Raising a lower bound a few operators at a time: 8 electrons in 7 orbitals of acetyl fluoride with its C1–C2 bond stretched to 1.75 Å

Acetyl fluoride (C₂H₃FO, SMILES CC(=O)F, with its heavy atoms numbered from the left), with its C1–C2 bond stretched from 1.48 to 1.75 Å. Bond lengths in Å: C2–O 1.18; C2–F 1.37. We keep 8 electrons in 7 localized RHF/6-31G orbitals, and freeze the other 24. Filled in the mean field: 1 = σ(C2–F), 2 = sp(O), 3 = π(C2–O), 4 = σ(C1–C2). Empty: 5 = σ*(C1–C2), 6 = π*(C2–O), 7 = σ*(C2–F).

Let a_p and b_p remove an up and a down electron from orbital p, and E_pq = a_p†a_q + b_p†b_q. Then H = Σ h_pq E_pq + ½ Σ (pq|rs) (E_pq E_rs − δ_qr E_ps) is defined by these rounded integrals, with h_pq = h_qp and (pq|rs) = (qp|rs) = (rs|pq). Any others are set to zero. That can drop small repulsion integrals. With that and the rounding, this H is only a model of the active space. Energies are in millihartree.
h11 = −3977, h22 = −3885, h33 = −3641, h44 = −3275, h55 = −2522, h66 = −3291, h77 = −3022, h12 = 27, h14 = −183, h15 = −43, h17 = −195, h24 = 39, h25 = 37, h27 = −1, h36 = 118, h45 = 487, h47 = −10, h57 = −35
(11|11) = 896, (11|22) = 257, (11|33) = 337, (11|44) = 377, (11|55) = 364, (11|66) = 431, (11|77) = 687, (22|22) = 883, (22|33) = 598, (22|44) = 255, (22|55) = 258, (22|66) = 480, (22|77) = 337, (33|33) = 594, (33|44) = 344, (33|55) = 329, (33|66) = 528, (33|77) = 411, (44|44) = 627, (44|55) = 575, (44|66) = 433, (44|77) = 427, (55|55) = 581, (55|66) = 406, (55|77) = 407, (66|66) = 559, (66|77) = 493, (77|77) = 641
(15|15) = 17, (16|16) = 13, (17|17) = 175, (23|23) = 70, (26|26) = 49, (27|27) = 15, (34|34) = 14, (36|36) = 159, (37|37) = 12, (45|45) = 154, (46|46) = 36, (47|47) = 26, (56|56) = 26, (57|57) = 29, (67|67) = 28
(11|14) = 29, (11|15) = 50, (11|17) = −137, (11|27) = −17, (11|36) = 85, (11|45) = −94, (11|47) = 45, (11|57) = −59, (22|17) = 42, (22|25) = −29, (22|27) = 14, (22|36) = −204, (22|45) = −50, (22|47) = −14, (22|57) = 44, (33|17) = 64, (33|36) = −98, (33|45) = −83, (33|47) = −12, (33|57) = 34, (44|15) = −30, (44|17) = 72, (44|25) = 13, (44|36) = 96, (44|45) = −49, (44|47) = −15, (55|15) = −30, (55|17) = 60, (55|36) = 79, (66|14) = 17, (66|17) = 74, (66|45) = −118, (66|57) = 17, (77|14) = 23, (77|15) = 27, (77|17) = −14, (77|36) = 76, (77|45) = −121, (77|47) = 19, (77|57) = −18
(14|45) = −20, (14|47) = 14, (15|17) = −34, (16|46) = 12, (16|67) = 15, (17|36) = 22, (17|45) = −34, (17|57) = 28, (23|26) = −56, (34|46) = 22, (34|56) = −18, (35|46) = −17, (35|56) = 14, (36|45) = −38, (36|57) = −16, (37|67) = 14, (46|56) = −29, (46|67) = 14, (47|57) = −24

E₀ is the lowest energy of this finite-basis H for 8 electrons with total spin 0. ⟨H⟩ is linear in the moments γ_pq = ⟨E_pq⟩ and Γ(pq|rs) = ⟨E_pq E_rs⟩ − δ_qr γ_ps, the spin-free one- and two-electron reduced density matrices (RDMs). As H is real, we can take the state to be real, with γ_pq = γ_qp and Γ(pq|rs) = Γ(rs|pq) = Γ(qp|sr). Minimizing ⟨H⟩ over all values of the moments that meet a chosen set of necessary conditions is a semidefinite program, and gives a lower bound (the variational 2-RDM method, or bootstrap).

Our operators are the excitations E_pq, the triplet excitations M_pq = √6 b_p†a_q, the singlet pairs S_pq = b_q a_p + b_p a_q, the triplet pairs T_pq = √6 a_q a_p, the hole pairs S† and T†, and c_p = √2 a_p and c†. The square roots only clear fractions. Averaging a state over all directions of its spin leaves γ and Γ unchanged, so we always do so, for trial states too. Then γ and Γ determine the averages of our operators' products. Normal ordering gives
⟨E_pq†E_rs⟩ = δ_pr γ_qs + Γ(qp|rs)
⟨M_pq†M_rs⟩ = 3δ_pr γ_qs − Γ(qp|rs) − 2Γ(qs|rp)
⟨S_pq†S_rs⟩ = Γ(pr|qs) + Γ(ps|qr)
⟨T_pq†T_rs⟩ = Γ(pr|qs) − Γ(ps|qr)

The N-representability conditions that we impose are:
- Sum rules, two for the number of electrons and one for the total spin: Σ γ_pp = 8, Σ_r Γ(pq|rr) = 7γ_pq and Σ_r Γ(pr|rq) = −2γ_pq.
- Box bounds: 0 ≤ γ_pp ≤ 2, 0 ≤ Γ(pp|qq) ≤ 4, and any other γ is within ±1 and Γ within ±2.
- ⟨A†A⟩ ≥ 0 for each single operator A above.
- The square O†O has ⟨O†O⟩ ≥ 0 for every real combination O of the operators in a chosen basis, so that their moment matrix ⟨A†B⟩ is positive semidefinite. It has a block for each type of operator, and the constant 1 counts as type E. Complete blocks give the P (S, T), Q (S†, T†) and G (E, M) conditions.

This H is small enough to diagonalize, so we do that first. To make a trial state, we take the main kets of the exact lowest state, and optimize and round their amplitudes. This trial state, which we don't normalize, gives an upper bound. In its kets, pq creates the singlet pair a_p†b_q† + a_q†b_p†, and pp creates a_p†b_p†.
ψ = 200|11 22 33 44⟩ − 35|11 22 44 66⟩ − 23|11 22 33 55⟩ − 15|22 33 44 77⟩ − 7|11 25 33 44⟩ − 6|11 22 34 56⟩ + 5|15 22 33 44⟩ + 4|11 22 33 45⟩ − 4|11 22 33 66⟩ + 4|11 22 36 44⟩ + 4|11 22 55 66⟩ + 4|11 27 33 44⟩ − 4|11 33 44 66⟩ − 3|11 22 33 47⟩ + 3|22 33 44 57⟩ + 3|22 44 66 77⟩ − 2|11 22 33 77⟩ − 2|11 22 45 66⟩ − 2|14 22 33 55⟩ + 2|17 22 33 45⟩ − 2|17 22 36 44⟩ + 2|22 33 55 77⟩ + |11 25 36 44⟩ + |14 22 33 66⟩ − |14 22 33 77⟩
Its energy is U ≈ −18123.667, and its correlation energy, counted from its first ket, is 72. The orbitals hold 1.99, 2.00, 1.94, 1.97, 0.03, 0.07 and 0.01 electrons, each rounded separately. By the gap we mean U minus the lower bound, and by a gain or loss a rise or fall of the lower bound. We also solve with complete blocks beforehand, and use that bound and E₀ to judge our progress and decide when to stop.

We start from 49 operators, and add 20 by a quick search that, after each solve, takes the candidate with the highest estimated gain per operator. That gives this basis:
Complete blocks: S†, T†
Block E: E17, E36, E45, E54, E63, E71, E75
Block S: S17, S36, S44, S45, S47, S55, S57, S66, S77
Block T: T35, T37, T56, T67
The bound is then −18185.4.

At each step we look for single operators or small groups that would rule out the current minimizer, and shortlist them, mainly by cheap estimates that use ψ. We try each candidate by solving again, and keep the one that raises the bound most per operator. Those that we show or work through are picked afterwards: the winner, and a sample that favours large gains and violations. Choices are made before rounding, and ties or very near ties are broken arbitrarily. Gains, losses and computed bounds follow from the rounded gaps, so a very small gain or loss shows as zero. Moments, matrix entries, weights and other diagnostics are each rounded from unrounded values, so they can disagree in the last digits, or show as zero when small. Numbers are computed in floating point unless they are called proved. Proved bounds are rounded outwards, and the windows between them come from the printed numbers, as do percentages. By the minimizer we mean the optimal moments, taken near their analytic centre if they aren't unique.

The dual solution is a certificate: it writes ⟨H⟩ as the bound plus nonnegative terms, such as weighted squares. A term's slack is its value in ψ, so the slacks add up to the gap and show where the bound, or ψ, falls short. In a tight certificate, an operator's square can therefore have a large weight only if the operator nearly annihilates ψ. A certificate's split into squares isn't unique, so squares that we quote in different places can come from different splits. In tables, O combines the new operators, and perhaps some already in the basis, so that its square has a negative average at the minimizer.

Step 1. The gap is 61.7. We try 29 candidates, and show 8.
Terms with most slack, taking at most one from each block: the square of S16† + 0.9 S35† − 0.55 S34† + 0.52 S56† + … with weight 24 has 11; the square of T46† − 0.55 T23† − 0.49 T35† − 0.33 T34† + … with weight 22 has 5.
add | O | ⟨O†O⟩ | in ψ | gain
E44 | E36 + 0.3 E63 − 0.1 E44 | −0.054 | 0.059 | 5.0
E55 | E36 + 0.8 E55 + 0.3 E63 | −0.15 | 0.074 | 3.2
E57 | E57 − 0.7 E36 | −0.17 | 0.046 | 5.4
E77 | E45 − E77 | −0.38 | 0.056 | 2.4
M35, M67 | M35 + M67 | −0.88 | 0.052 | 3.5
S24 | S45 + S55 + 0.2 S24 + 0.1 S44 | −0.037 | 0.063 | 1.3
S33 | S36 − 0.9 S66 − 0.3 S33 | −0.42 | 0.069 | 10.9
T47, T57 | T47 − T57 | −0.86 | 0.040 | 1.5
We keep S33, which takes a singlet pair from π(C2–O). To see why S66 and S33 go together, note that S66|11 22 44 66⟩ = S33|11 22 33 44⟩. These kets have amplitudes −35 and 200 in ψ, so they cancel in S66 + 0.17 S33. Its square averages to 0.0044 in ψ, against 0.12 for S66 alone. The new certificate has S33 in the square of S36 − 0.86 S66 + 0.56 S45 − 0.24 S33 + …, with weight 39, and its cross terms with S33 supply −37 of the coefficient −196 of Γ(33|36) in ⟨H⟩.

Step 2. The gap is 50.8. We try 30 candidates, and show 12.
(a) The minimizer has Γ(45|77) = 0.32 (0.00 in ψ; coefficient −242 in ⟨H⟩, counting every term with this moment), γ55 = 0.05, γ77 = 0.04, Γ(45|54) = 0.00 and Γ(77|77) = 0.04. For O = E45 − E77,
⟨O†O⟩ = [γ55 + Γ(45|54)] + [γ77 + Γ(77|77)] − 2Γ(45|77) = 0.05 + 0.08 − 0.64 = −0.51, against 0.056 in ψ.
Adding E77 gains 4.7.
(b) The minimizer has Γ(36|75) = 0.20 (0.00 in ψ; coefficient −32 in ⟨H⟩), Γ(35|76) = 0.15 (0.00 in ψ; coefficient 0 in ⟨H⟩), Γ(33|77) = 0.03, Γ(37|73) = −0.02, Γ(55|66) = 0.04 and Γ(56|65) = −0.02. For O = S37 − S56,
⟨O†O⟩ = [Γ(33|77) + Γ(37|73)] + [Γ(55|66) + Γ(56|65)] − 2[Γ(35|76) + Γ(36|75)] = 0.01 + 0.02 − 0.70 = −0.67, against 0.024 in ψ.
Adding S37 and S56 gains 5.2, though neither helps alone.
(c) The minimizer has γ66 = 0.12, Γ(36|63) = −0.03 and Γ(57|75) = −0.02. For O = E57 − 0.8 E36,
⟨O†O⟩ = [γ77 + Γ(57|75)] + 0.64[γ66 + Γ(36|63)] − 1.6Γ(36|75) = 0.02 + 0.06 − 0.32 = −0.24, against 0.055 in ψ.
Adding E57 gains 5.8.
Gains from other candidates: E14 → 1.1; E27 → 0.5; E44 → 2.0; M35 and M67 → 4.3; M36, M57 and M63 → 4.8; S14 → 0.8; S35, S37 and S56 → 6.8; T46 → 1.3; T47 and T57 → 2.3.
We keep E57, which moves an electron from σ*(C2–F) to σ*(C1–C2). Since E57 takes an electron from the nearly empty σ*(C2–F), it nearly annihilates ψ, and its square averages to only 0.014 there. The new certificate has E57 in the square of E36 − 0.9 E45 − 0.32 E57 − 0.27 E17 + …, with weight 68, and its cross terms with E57 supply 11 of the coefficient 56 of Γ(17|75) in ⟨H⟩.

Step 3. The gap is 45.0. We try 29 candidates, and show 11.
Slack in each block or other part of the certificate, leaving out any that rounds to zero: single operators 2.7, E 4.8, S 3.1, S† 23.6, T 0.6, T† 10.2.
(a) The minimizer has Γ(15|55) = 0.10 (0.00 in ψ; coefficient −60 in ⟨H⟩), Γ(11|55) = 0.06, Γ(15|51) = −0.05 and Γ(55|55) = 0.05. For O = S15 − 0.8 S55,
⟨O†O⟩ = [Γ(11|55) + Γ(15|51)] + 1.28Γ(55|55) − 3.2Γ(15|55) = 0.01 + 0.06 − 0.32 = −0.25, against 0.067 in ψ.
Adding S15 gains 5.2.
(b) The minimizer has Γ(45|77) = 0.34 (0.00 in ψ; coefficient −242 in ⟨H⟩), γ55 = 0.05, γ77 = 0.04, Γ(45|54) = 0.00 and Γ(77|77) = 0.04. For O = E45 − E77,
⟨O†O⟩ = [γ55 + Γ(45|54)] + [γ77 + Γ(77|77)] − 2Γ(45|77) = 0.05 + 0.08 − 0.68 = −0.55, against 0.056 in ψ.
Adding E77 gains 4.3.
Gains from other candidates: E11 → 1.4; E47 → 4.3; E52 → 0.9; E72 → 0.8; M15, M45 and M66 → 6.0; S11 → 4.2; S14 → 0.7; S24 → 2.0; T46 → 2.2.
We keep S15, which takes a singlet pair from σ(C2–F) and σ*(C1–C2). Since S15 takes an electron from the nearly empty σ*(C1–C2), it nearly annihilates ψ, and its square averages to only 0.035 there. The new certificate has S15 in the square of S45 + 0.91 S17 − 0.67 S77 − 0.62 S15 + 0.58 S55 + …, with weight 41, and its cross terms with S15 supply all of the coefficient −60 of Γ(15|55) in ⟨H⟩.

Step 4. The gap is 39.8. We try 29 candidates, and show 11.
Terms with most slack: the square of T46† − 0.5 T35† − 0.45 T23† − 0.36 T34† + … with weight 26 has 5; the square of S34† − S35† + 0.65 S46† + 0.62 S23† + … with weight 19 has 4.0.
(a) The minimizer has Γ(11|17) = 0.14 (0.00 in ψ; coefficient −274 in ⟨H⟩), Γ(17|17) = −0.25 (−0.15 in ψ; coefficient 175 in ⟨H⟩), Γ(17|77) = 0.012 (0.000 in ψ; coefficient −28 in ⟨H⟩), Γ(11|11) = 1.96, Γ(11|77) = 0.01, Γ(17|71) = 0.01 and Γ(77|77) = 0.031. For O = S17 − S77 − 0.2 S11,
⟨O†O⟩ = [Γ(11|77) + Γ(17|71)] + 2Γ(77|77) + 0.08Γ(11|11) − 4Γ(17|77) − 0.8Γ(11|17) + 0.8Γ(17|17) = 0.020 + 0.062 + 0.157 − 0.048 − 0.112 − 0.200 = −0.121, against 0.067 in ψ.
Adding S11 gains 4.7.
(b) The minimizer has Γ(46|65) = 0.32 (0.00 in ψ; coefficient −58 in ⟨H⟩), γ55 = 0.05, γ66 = 0.11, Γ(44|55) = 0.00, Γ(45|54) = 0.00, Γ(45|66) = −0.24 and Γ(66|66) = 0.11. For O = M66 + 0.8 M45,
⟨O†O⟩ = [3γ66 − 3Γ(66|66)] + 0.64[3γ55 − 2Γ(44|55) − Γ(45|54)] − 1.6[Γ(45|66) + 2Γ(46|65)] = 0.00 + 0.10 − 0.64 = −0.54, against 0.062 in ψ.
Adding M45 and M66 gains 4.0.
(c) The minimizer has Γ(45|77) = 0.34 (0.00 in ψ; coefficient −242 in ⟨H⟩) and γ77 = 0.03. For O = E45 − E77,
⟨O†O⟩ = [γ55 + Γ(45|54)] + [γ77 + Γ(77|77)] − 2Γ(45|77) = 0.05 + 0.06 − 0.68 = −0.57, against 0.056 in ψ.
Adding E77 gains 4.8.
Gains from other candidates: the constant → 2.3; E15 → 1.1; E44 → 2.5; E47 → 4.3; S24 → 1.7; S27 → 0.3; T13 → 0.3; T46 → 2.4.
We keep E77, which counts the electrons in σ*(C2–F). The new certificate has E77 in the square of E17 − 0.23 E77 + 0.21 E45 + 0.18 E57 − 0.1 E75 + …, with weight 189, and its cross terms with E77 supply −7.0 of the coefficient −36 of Γ(57|77) in ⟨H⟩.

Step 5. The gap is 35.0. We try 30 candidates, and show 11.
The minimizer has Γ(33|57) = −0.05 (−0.01 in ψ; coefficient 68 in ⟨H⟩) and Γ(35|73) = 0.021 (0.004 in ψ; coefficient 0 in ⟨H⟩). For A = T35, B = T37 and C = T46,
⟨A†A⟩ = Γ(33|55) − Γ(35|53) = 0.074
⟨A†B⟩ = Γ(33|57) − Γ(35|73) = −0.070, ⟨B†B⟩ = Γ(33|77) − Γ(37|73) = 0.065
⟨A†C⟩ = Γ(34|56) − Γ(36|54) = 0.08, ⟨B†C⟩ = Γ(34|76) − Γ(36|74) = 0.05, ⟨C†C⟩ = Γ(44|66) − Γ(46|64) = 0.27
So O = A + B − 0.4C has ⟨O†O⟩ = −0.062, against 0.10 in ψ.
Adding T46 gains 0.2.
Other candidates:
add | O | ⟨O†O⟩ | in ψ | gain
E22 | E36 + 0.4 E45 + 0.2 E63 − 0.07 E22 | −0.011 | 0.012 | 1.8
E27 | E27 − 0.8 E45 − 0.2 E54 | −0.069 | 0.025 | 1.0
E35, E64, E65 | E35 + 0.9 E65 − 0.1 E64 | −0.15 | 0.039 | 0.9
M25, M57 | M25 − M57 | −0.36 | 0.039 | 0.2
M33, M44 | M33 + 0.8 M44 | −0.088 | 0.0080 | 1.5
S11 | S77 − 0.6 S57 + 0.1 S11 | −0.056 | 0.0019 | 3.1
S12 | S15 − S17 − 0.9 S57 + 0.8 S77 + 0.2 S12 | −0.049 | 0.087 | 0.8
S27 | S55 + 0.9 S27 + 0.1 S44 | −0.17 | 0.014 | 0.3
S34, S35, S56 | S56 + 0.8 S35 − 0.2 S34 | −0.20 | 0.052 | 2.2
T23 | T35 + 0.9 T56 − 0.1 T23 | −0.078 | 0.12 | 0.2
We keep S11, which takes a singlet pair from σ(C2–F). Note that S77|22 33 44 77⟩ = S11|11 22 33 44⟩. These kets have amplitudes −15 and 200 in ψ, so they cancel in S77 + 0.075 S11. Its square averages to 0.00081 in ψ, against 0.023 for S77 alone. The new certificate has S11 in the square of S77 − 0.62 S17 − 0.29 S57 + 0.13 S11 + …, with weight 62, and its cross terms with S11 supply 32 of the coefficient 175 of Γ(17|17) in ⟨H⟩.

Step 6. The gap is 31.9. We try 30 candidates, and show 7.
Slack by part: single operators 2.9, E 4.6, S 4.1, S† 13.6, T 0.7, T† 6.0.
(a) The minimizer has Γ(26|67) = −0.06 (0.00 in ψ; coefficient 0 in ⟨H⟩) and Γ(27|66) = 0.029 (0.000 in ψ; coefficient 0 in ⟨H⟩). For A = T67, B = T26 and C = T23,
⟨A†A⟩ = Γ(66|77) − Γ(67|76) = 0.004
⟨A†B⟩ = Γ(26|67) − Γ(27|66) = −0.086, ⟨B†B⟩ = Γ(22|66) − Γ(26|62) = 0.27
⟨A†C⟩ = Γ(26|37) − Γ(27|36) = 0.14, ⟨B†C⟩ = Γ(22|36) − Γ(23|62) = 0.29, ⟨C†C⟩ = Γ(22|33) − Γ(23|32) = 5.71
So O = A + 0.3B − 0.04C has ⟨O†O⟩ = −0.032, against 0.026 in ψ.
Adding T23 and T26 gains 0.5, and separately they gain 0.2 and 0.2.
(b) The minimizer has Γ(25|44) = −0.31 (−0.13 in ψ; coefficient 26 in ⟨H⟩) and Γ(27|44) = 0.20 (0.08 in ψ; coefficient 0 in ⟨H⟩). For A = S45, B = S47, C = S55 and D = S24,
⟨A†A⟩ = Γ(44|55) + Γ(45|54) = 0.013
⟨A†B⟩ = Γ(44|57) + Γ(45|74) = −0.005, ⟨B†B⟩ = Γ(44|77) + Γ(47|74) = 0.003
⟨A†C⟩ = 2Γ(45|55) = −0.027, ⟨B†C⟩ = 2Γ(45|75) = 0.014, ⟨C†C⟩ = 2Γ(55|55) = 0.10
⟨A†D⟩ = Γ(24|45) + Γ(25|44) = −0.148, ⟨B†D⟩ = Γ(24|47) + Γ(27|44) = 0.107, ⟨C†D⟩ = 2Γ(25|45) = −0.13, ⟨D†D⟩ = Γ(22|44) + Γ(24|42) = 1.93
So O = A − 0.8B + 0.5C + 0.2D has ⟨O†O⟩ = −0.033, against 0.064 in ψ.
Adding S24 gains 1.9.
Gains from other candidates: E27 → 1.1; M25 and M57 → 0.1; M33 and M44 → 1.2; S27 → 0.4; T26 → 0.2.
We keep S24, which takes a singlet pair from sp(O) and σ(C1–C2). The new certificate has S24 in the square of S45 + 0.49 S55 − 0.43 S47 + 0.08 S24 + …, with weight 101, and its cross terms with S24 supply 16 of the coefficient 26 of Γ(25|44) in ⟨H⟩.

Step 7. The gap is 30.0. We try 30 candidates, and show 7.
Gains from some candidates: E22 → 1.0; E27 → 0.8; M33 and M44 → 1.2; S14 → 0.9; S25 → 0.2; T15, T24 and T45 → 1.1; T46 → 0.3.
A larger group can help where its members can't. So when progress is slow, we may also add many of a block's operators at once, and repeatedly drop those that the certificate needs least. Of the groups along the way that are small enough for one step (never over 14) and keep over 15% of the gain that the pruning starts with, we take the one that gains most per operator. Blocks that are hardly violated or lack fewer than four operators are left out. A dash means that the operators added gain too little to be worth pruning, or that pruning left no such group.
block | lowest eigenvalue if complete | missing operators | gain from all | group left by pruning | its gain | per operator
E | −0.12 | 41 | 14.5 | 1, E11, E15, E44, E55 | 6.2 | 1.2
M | −0.27 | 49 | 14.3 | M36, M54, M63, M66 | 4.3 | 1.1
S | −0.12 | 15 | 6.1 | S14, S34, S35, S37, S46, S56, S67 | 4.9 | 0.70
T | −0.080 | 17 | 3.9 | T24, T45 | 0.7 | 0.35
We keep the constant, E11, E15, E44 and E55.

Step 8. The gap is 23.80. We try 29 candidates, and show 8.
(a) The minimizer has Γ(27|45) = 0.124 (0.00 in ψ; coefficient 0 in ⟨H⟩), Γ(45|45) = −0.28 (−0.22 in ψ; coefficient 154 in ⟨H⟩), γ44 = 1.95, γ55 = 0.046, γ77 = 0.022, Γ(27|54) = 0.007, Γ(27|72) = −0.017 and Γ(45|54) = 0.005. For O = E27 − 0.8 E45 − 0.2 E54,
⟨O†O⟩ = [γ77 + Γ(27|72)] + 0.64[γ55 + Γ(45|54)] + 0.04[γ44 + Γ(45|54)] − 1.6Γ(27|54) − 0.4Γ(27|45) + 0.32Γ(45|45) = 0.005 + 0.033 + 0.078 − 0.011 − 0.050 − 0.090 = −0.035, against 0.025 in ψ.
Adding E27 gains 0.39.
(b) The minimizer has Γ(17|54) = −0.025 (−0.008 in ψ; coefficient −68 in ⟨H⟩) and Γ(17|17) = −0.20 (−0.15 in ψ; coefficient 175 in ⟨H⟩). For A = E17, B = E45, C = E71 and D = E51,
⟨A†A⟩ = γ77 + Γ(17|71) = 0.02662
⟨A†B⟩ = Γ(17|54) = −0.0251, ⟨B†B⟩ = γ55 + Γ(45|54) = 0.0510
⟨A†C⟩ = Γ(17|17) = −0.1984, ⟨B†C⟩ = Γ(17|45) = 0.096, ⟨C†C⟩ = γ11 + Γ(17|71) = 1.98
⟨A†D⟩ = Γ(15|17) = 0.047, ⟨B†D⟩ = Γ(15|45) = 0.068, ⟨C†D⟩ = Γ(15|71) = 0.01, ⟨D†D⟩ = γ11 + Γ(15|51) = 1.94
So O = A + 0.4B + 0.08C − 0.04D has ⟨O†O⟩ = −0.0011, against 0.0033 in ψ.
Adding E51 gains 1.10.
Gains from other candidates: E14 → 0.44; E24 → 0.13; E66 → 0.95; M36, M57 and M63 → 0.61; S35 and S37 → 0.76; T16 → 0.35.
We keep E51, which moves an electron from σ(C2–F) to σ*(C1–C2).

Step 9. The gap is 22.70. We try 30 candidates, and show 8.
Terms with most slack: the square of S46† + 0.68 S34† + 0.23 S16† + 0.18 S23† + … with weight 69 has 2.8; the square of E17 − 0.6 E45 + 0.42 E36 − 0.27 E15 + … with weight 218 has 2.0; the square of S47 − 0.41 S45 + 0.19 S17 + 0.15 S66 + … with weight 84 has 1.3.
add | O | ⟨O†O⟩ | in ψ | gain
E24 | E15 − 0.9 E24 − 0.4 E75 − 0.03 E44 | −0.0064 | 0.0072 | 0.11
E27 | E27 − 0.8 E45 − 0.2 E54 | −0.031 | 0.025 | 0.38
E33 | E45 + 0.6 E17 + 0.4 E33 − 0.4 E44 + 0.1 E54 | −0.027 | 0.026 | 0.97
E66 | E45 + 0.5 E17 − 0.4 E66 + 0.1 E54 | −0.025 | 0.019 | 1.13
M17, M66 | M66 − 0.8 M17 | −0.12 | 0.036 | 0.49
M36, M57, M63 | M36 + 0.9 M57 − 0.2 M63 | −0.22 | 0.047 | 0.56
S12 | S57 − 0.5 S15 + 0.5 S45 + 0.4 S17 + 0.4 S36 − 0.05 S12 | −0.0017 | 0.011 | 0.10
S35, S37 | S35 + S37 | −0.078 | 0.038 | 0.74
We keep E66, which counts the electrons in π*(C2–O).

Step 10. The gap is 21.57. We try 30 candidates, and show 8.
Slack by part: single operators 1.9, E 3.1, S 2.6, S† 10.4, T 0.7, T† 2.9.
(a) The minimizer has Γ(16|76) = −0.008 (0.000 in ψ; coefficient 30 in ⟨H⟩) and Γ(16|46) = −0.08 (−0.01 in ψ; coefficient 24 in ⟨H⟩). For A = S17, B = S66, C = S33 and D = S14,
⟨A†A⟩ = Γ(11|77) + Γ(17|71) = 0.0139
⟨A†B⟩ = 2Γ(16|76) = −0.0161, ⟨B†B⟩ = 2Γ(66|66) = 0.1596
⟨A†C⟩ = 2Γ(13|73) = −0.002, ⟨B†C⟩ = 2Γ(36|36) = −0.706, ⟨C†C⟩ = 2Γ(33|33) = 3.86
⟨A†D⟩ = Γ(11|47) + Γ(14|71) = −0.044, ⟨B†D⟩ = 2Γ(16|46) = −0.166, ⟨C†D⟩ = 2Γ(13|43) = 0.03, ⟨D†D⟩ = Γ(11|44) + Γ(14|41) = 1.94
So O = A + 0.9B + 0.16C + 0.1D has ⟨O†O⟩ = −0.0093, against 0.017 in ψ.
Adding S14 gains 0.75.
(b) The minimizer has Γ(66|66) = 0.080 (0.061 in ψ), Γ(33|66) = 0.036 (0.008 in ψ), γ33 = 1.932, γ66 = 0.080, Γ(33|33) = 1.931 and Γ(36|63) = 0.001. For O = M33 + M66,
⟨O†O⟩ = [3γ33 − 3Γ(33|33)] + [3γ66 − 3Γ(66|66)] − 2[Γ(33|66) + 2Γ(36|63)] = 0.003 + 0.000 − 0.076 = −0.073, against 0.020 in ψ.
Adding M33 and M66 gains 0.74.
Gains from other candidates: E14 → 0.33; E27 → 0.36; E47 → 0.31; M36, M57 and M63 → 0.68; S25 → 0.03; T46 → 0.14.
We keep S14, which takes a singlet pair from σ(C2–F) and σ(C1–C2). The new certificate has S14 in the square of S45 + 0.43 S55 + 0.23 S77 − 0.06 S14 + …, with weight 96, and its cross terms with S14 supply −11 of the coefficient −60 of Γ(15|44) in ⟨H⟩.

Step 11. The gap is 20.82. We try 48 candidates, and show 7.
Gains from some candidates: E14 → 0.36; E22 → 0.53; E27 → 0.37; M11 and M77 → 0.82; S35 and S37 → 0.68; S35 and S56 → 0.34; T46 → 0.17.
We again try pruning whole blocks.
block | lowest eigenvalue if complete | missing operators | gain from all | group left by pruning | its gain | per operator
E | −0.091 | 34 | 5.44 | E25, E33, E34, E35, E37, E41, E43, E46, E47, E56, E64, E65, E67, E74 | 3.45 | 0.25
M | −0.23 | 49 | 9.49 | M33, M45, M54, M63, M66 | 2.99 | 0.60
S | −0.076 | 14 | 2.66 | S34, S35, S37, S46, S56, S67 | 1.93 | 0.32
T | −0.062 | 17 | 1.79 | T24, T45 | 0.41 | 0.21
We keep M33, M45, M54, M63 and M66.

Step 12. The gap is 17.83. We try 48 candidates, and show 14.
(a) The minimizer has Γ(27|75) = −0.042 (0.00 in ψ; coefficient 0 in ⟨H⟩), γ77 = 0.018, Γ(27|72) = −0.016 and Γ(57|75) = 0.00. For O = E27 + 0.8 E57,
⟨O†O⟩ = [γ77 + Γ(27|72)] + 0.64[γ77 + Γ(57|75)] + 1.6Γ(27|75) = 0.002 + 0.012 − 0.067 = −0.053, against 0.010 in ψ.
Adding E27 gains 0.45.
(b) The minimizer has Γ(57|66) = 0.04 (0.00 in ψ; coefficient 34 in ⟨H⟩) and Γ(14|57) = 0.021 (0.004 in ψ; coefficient 0 in ⟨H⟩). For A = E57, B = E41, C = E66 and D = E77,
⟨A†A⟩ = γ77 + Γ(57|75) = 0.0182
⟨A†B⟩ = Γ(14|57) = 0.0209, ⟨B†B⟩ = γ11 + Γ(14|41) = 0.032
⟨A†C⟩ = Γ(57|66) = 0.040, ⟨B†C⟩ = Γ(14|66) = −0.003, ⟨C†C⟩ = γ66 + Γ(66|66) = 0.158
⟨A†D⟩ = Γ(57|77) = −0.003, ⟨B†D⟩ = Γ(14|77) = 0.009, ⟨C†D⟩ = Γ(66|77) = 0.019, ⟨D†D⟩ = γ77 + Γ(77|77) = 0.036
So O = A − 0.6B − 0.3C + 0.3D has ⟨O†O⟩ = −0.011, against 0.033 in ψ.
Adding E41 gains 0.53.
(c) The minimizer has Γ(25|77) = 0.046 (0.00 in ψ; coefficient 0 in ⟨H⟩), γ55 = 0.045, Γ(25|52) = −0.035 and Γ(77|77) = 0.018. For O = E25 − 0.8 E77,
⟨O†O⟩ = [γ55 + Γ(25|52)] + 0.64[γ77 + Γ(77|77)] − 1.6Γ(25|77) = 0.010 + 0.023 − 0.074 = −0.041, against 0.021 in ψ.
Adding E25 gains 0.44.
Gains from other candidates: E33 → 0.49; E47 → 0.51; E52 → 0.52; E74 → 0.29; M17 → 0.32; M44 → 0.45; M57 → 0.28; M65 and M67 → 0.41; S34, S56 and S67 → 0.40; T26 → 0.07; T27 and T57 → 0.07.
We keep E41, which moves an electron from σ(C2–F) to σ(C1–C2). The new certificate has E41 in the square of E45 + 0.71 E55 − 0.34 E41 − 0.95 + …, with weight 94, and its cross terms with E41 supply −65 of the coefficient −86 of γ15 in ⟨H⟩.

Step 13. The gap is 17.30. We try 30 candidates, and show 11.
(a) The minimizer has Γ(16|67) = −0.032 (0.000 in ψ; coefficient 30 in ⟨H⟩), Γ(66|66) = 0.077 (0.061 in ψ), γ66 = 0.080, γ77 = 0.017, Γ(11|77) = 0.004, Γ(17|66) = −0.002 and Γ(17|71) = 0.00. For O = M66 − 0.8 M17,
⟨O†O⟩ = [3γ66 − 3Γ(66|66)] + 0.64[3γ77 − 2Γ(11|77) − Γ(17|71)] + 1.6[2Γ(16|67) + Γ(17|66)] = 0.009 + 0.028 − 0.106 = −0.069, against 0.036 in ψ.
Adding M17 gains 0.29.
(b) The minimizer has Γ(27|75) = −0.044 (0.00 in ψ; coefficient 0 in ⟨H⟩), Γ(27|72) = −0.016 and Γ(57|75) = 0.00. For O = E27 + 0.8 E57,
⟨O†O⟩ = [γ77 + Γ(27|72)] + 0.64[γ77 + Γ(57|75)] + 1.6Γ(27|75) = 0.001 + 0.011 − 0.070 = −0.058, against 0.010 in ψ.
Adding E27 gains 0.47.
(c) The minimizer has Γ(17|25) = 0.10 (0.00 in ψ; coefficient 0 in ⟨H⟩) and Γ(17|17) = −0.178 (−0.148 in ψ; coefficient 175 in ⟨H⟩). For A = E17, B = E71, C = E52 and D = E54,
⟨A†A⟩ = γ77 + Γ(17|71) = 0.0215
⟨A†B⟩ = Γ(17|17) = −0.178, ⟨B†B⟩ = γ11 + Γ(17|71) = 1.98
⟨A†C⟩ = Γ(17|25) = 0.099, ⟨B†C⟩ = Γ(17|52) = 0.00, ⟨C†C⟩ = γ22 + Γ(25|52) = 1.95
⟨A†D⟩ = Γ(17|45) = 0.083, ⟨B†D⟩ = Γ(17|54) = −0.02, ⟨C†D⟩ = γ24 + Γ(25|54) = 0.00, ⟨D†D⟩ = γ44 + Γ(45|54) = 1.95
So O = A + 0.1B − 0.05C − 0.04D has ⟨O†O⟩ = −0.0027, against 0.0085 in ψ.
Adding E52 gains 0.56.
Gains from other candidates: E22 → 0.55; E33 → 0.55; E47 → 0.50; M17 and M57 → 0.57; M17, M57 and M75 → 0.63; M25 → 0.09; S37 and S46 → 0.17; T26 → 0.05.
We keep E52, which moves an electron from sp(O) to σ*(C1–C2).

Step 14. The gap is 16.74. We try 44 candidates, and show 6.
Terms with most slack: the square of S22† + 0.68 S44† + 0.54 S14† + 0.5 S11† + … with weight 70 has 2.0; the square of E17 + 0.87 E36 − 0.81 E45 − 1.09 + … with weight 112 has 1.7.
The off-diagonal moments that lower the minimizer's energy most, relative to ψ, are Γ(22|36) = 0.086 (0.063 in ψ; coefficient −408 in ⟨H⟩), Γ(17|17) = −0.178 (−0.148 in ψ; coefficient 175 in ⟨H⟩) and γ17 = 0.011 (0.001 in ψ; coefficient −390 in ⟨H⟩).
add | O | ⟨O†O⟩ | in ψ | gain
E27 | E27 + 0.8 E57 | −0.062 | 0.010 | 0.39
E47 | E47 − 0.2 E66 + 0.1 | −0.0083 | 0.0082 | 0.48
M17 | M66 − 0.8 M17 | −0.068 | 0.036 | 0.31
M36 | M36 − 0.8 M45 + 0.2 M54 − 0.2 M63 | −0.062 | 0.042 | 0.42
M44 | M44 + 0.8 M33 | −0.026 | 0.0088 | 0.46
T17, T47 | T17 − 0.4 T47 | −0.010 | 0.0085 | 0.14
We keep E47, which moves an electron from σ*(C2–F) to σ(C1–C2). The new certificate has E47 in the square of E47 + 0.67 E17 + 0.11 E44 − 0.34 + …, with weight 36, and its cross terms with E47 supply −17 of the coefficient −20 of γ47 in ⟨H⟩.

Step 15. The gap is 16.26. We try 44 candidates.
As a check, we then solve for each operator not yet in block M, with these gains: M11 → 0.06; M12 → 0.00; M13 → 0.00; M14 → 0.04; M15 → 0.04; M16 → 0.00; M17 → 0.48; M21 → 0.06; M22 → 0.04; M23 → 0.00; M24 → 0.04; M25 → 0.11; M26 → 0.00; M27 → 0.02; M31 → 0.00; M32 → 0.00; M34 → 0.00; M35 → 0.00; M36 → 0.40; M37 → 0.00; M41 → 0.02; M42 → 0.02; M43 → 0.00; M44 → 0.37; M46 → 0.00; M47 → 0.12; M51 → 0.11; M52 → 0.01; M53 → 0.00; M55 → 0.03; M56 → 0.00; M57 → 0.27; M61 → 0.00; M62 → 0.00; M64 → 0.00; M65 → 0.00; M67 → 0.00; M71 → 0.02; M72 → 0.01; M73 → 0.00; M74 → 0.05; M75 → 0.11; M76 → 0.00; M77 → 0.27.
The best of these is also the best of our candidates. We keep M17, which moves an electron from σ*(C2–F) to σ(C2–F) and flips its spin.

Steps 16 to 18, showing only what we keep:
step | gap | add | O | ⟨O†O⟩ | in ψ | gain
16 | 15.78 | M36 | M36 − 0.8 M45 + 0.2 M54 − 0.2 M63 | −0.064 | 0.042 | 0.47
17 | 15.31 | E27 | E27 + 0.8 E57 | −0.062 | 0.010 | 0.37
18 | 14.94 | M47 | M47 − 0.9 M66 − 0.8 M36 + 0.2 M63 | −0.067 | 0.028 | 0.31

Step 19. The gap is 14.63. We try 45 candidates, and show 5.
Gains from some candidates: E34 and E65 → 0.45; M11 → 0.29; M35, M37 and M67 → 0.07; M57 → 0.09; S22 → 0.28.
We again try pruning whole blocks.
block | lowest eigenvalue if complete | missing operators | gain from all | group left by pruning | its gain | per operator
E | −0.052 | 30 | 4.03 | E25, E34, E35, E46, E64, E65 | 1.54 | 0.26
M | −0.084 | 41 | 4.29 | M14, M44, M55, M71, M74, M77 | 1.83 | 0.31
S | −0.042 | 14 | 0.93 | S22, S34, S56 | 0.53 | 0.18
T | −0.029 | 17 | 0.84 | T12, T14, T17, T24, T45, T47 | 0.49 | 0.082
We keep M14, M44, M55, M71, M74 and M77.

At steps 10, 12 and 16 we also tried adding many operators at once and pruning them, but got no better small group. With 32 operators added, the bound is −18136.47 and the gap is 12.80. We stop here to keep the program small.

Gains from completing one block: E → 3.76; M → 2.46; S → 0.75; T → 0.59.
Completing every block, which gives all of P, Q and G, would leave a gap of 6.87. Adding the T1 and T2 conditions as well, ⟨O†O + OO†⟩ ≥ 0 for every cubic O, would leave 1.463.

To see which of the first 18 choices still matter, we take each out of the final basis in turn:
operators | gain when added | loss if removed now
S33 | 10.9 | 1.33
E57 | 5.8 | 4.89
S15 | 5.2 | 0.10
E77 | 4.8 | 0.74
S11 | 3.1 | 1.30
S24 | 1.9 | 0.04
1, E11, E15, E44, E55 | 6.2 | 4.17
E51 | 1.10 | 1.01
E66 | 1.13 | 2.01
S14 | 0.75 | 0.32
M33, M45, M54, M63, M66 | 2.99 | 4.58
E41 | 0.53 | 0.34
E52 | 0.56 | 0.51
E47 | 0.48 | 0.06
M17 | 0.48 | 0.94
M36 | 0.47 | 0.70
E27 | 0.37 | 0.41
M47 | 0.31 | 0.24

A cheaper search takes the candidate with the highest score per operator at each step, without trying the others. Let −v be the lowest eigenvalue that the candidate's block would have at the minimizer, and s the average in ψ of that eigenvector's square. To offset the factors √6, we divide the violations in blocks M, T and T† by 3 before comparing them. From the same start, each score picks up to 13 operators, and stops sooner if it finds no candidate that fits. These are its picks, and the gap after each:
By the violation v: E77 → 59.3; S33 → 46.1; S15 → 41.7; E57 → 35.0; S27 → 34.7; S25 → 34.4; S11 → 31.2; E27 → 30.4; E15 → 29.31; E47 → 28.26; E25 → 27.47; E33 → 26.13; E11 → 25.30.
By the relative violation v/(v + s): E57 → 56.3; E47 → 53.1; S27 → 52.6; S15 → 48.0; E27 → 47.2; S33 → 34.1; S25 → 33.9; E15 → 32.7; S11 → 28.69; E77 → 28.26; E25 → 27.47; E41 → 27.09; E14 → 26.74.
By their product v²/(v + s): E77 → 59.3; S33 → 46.1; S15 → 41.7; E57 → 35.0; S27 → 34.7; S25 → 34.4; S11 → 31.2; E27 → 30.4; E47 → 29.48; E15 → 28.26; E25 → 27.47; E33 → 26.13; E11 → 25.30.
The search above, which also added many operators at once and pruned them, left 21.57 after 13 operators.

The sum-of-squares certificate for the conditions that we chose, rounded to rational numbers and verified in exact arithmetic, proves E₀ ≥ −18136.47. These are some of its main squares:
weight | operator | slack
472 | E17 − 0.14 E15 − 0.14 E11 + 0.28 + … | 0.6
260 | E45 + 0.26 E55 + 0.17 E44 − 0.29 + … | 0.6
173 | E36 + 0.48 E44 + 0.48 E11 − 1.97 + … | 0.6
133 | E44 + 0.96 E55 − 0.18 E75 − 1.78 + … | 0.6
109 | S44† + 0.28 S14† − 0.21 S15† − 0.19 S45† + … | 0.7
36 | M36 − 0.4 M77 − 0.22 M45 − 0.19 M63 + … | 0.3
The sum E44 + E55 counts the electrons in σ(C1–C2) and σ*(C1–C2) together, and that number fluctuates much less than its parts: its variance is 0.0066 in ψ, against 0.060 for E55 alone.

With the trial state, we have proved −18136.47 ≤ E₀ ≤ −18123.66, a window of 12.81, or 18% of ψ's correlation energy. Our earlier diagonalization gave E₀ ≈ −18125.05, so the lower bound is off by 11.42 and the upper by 1.39.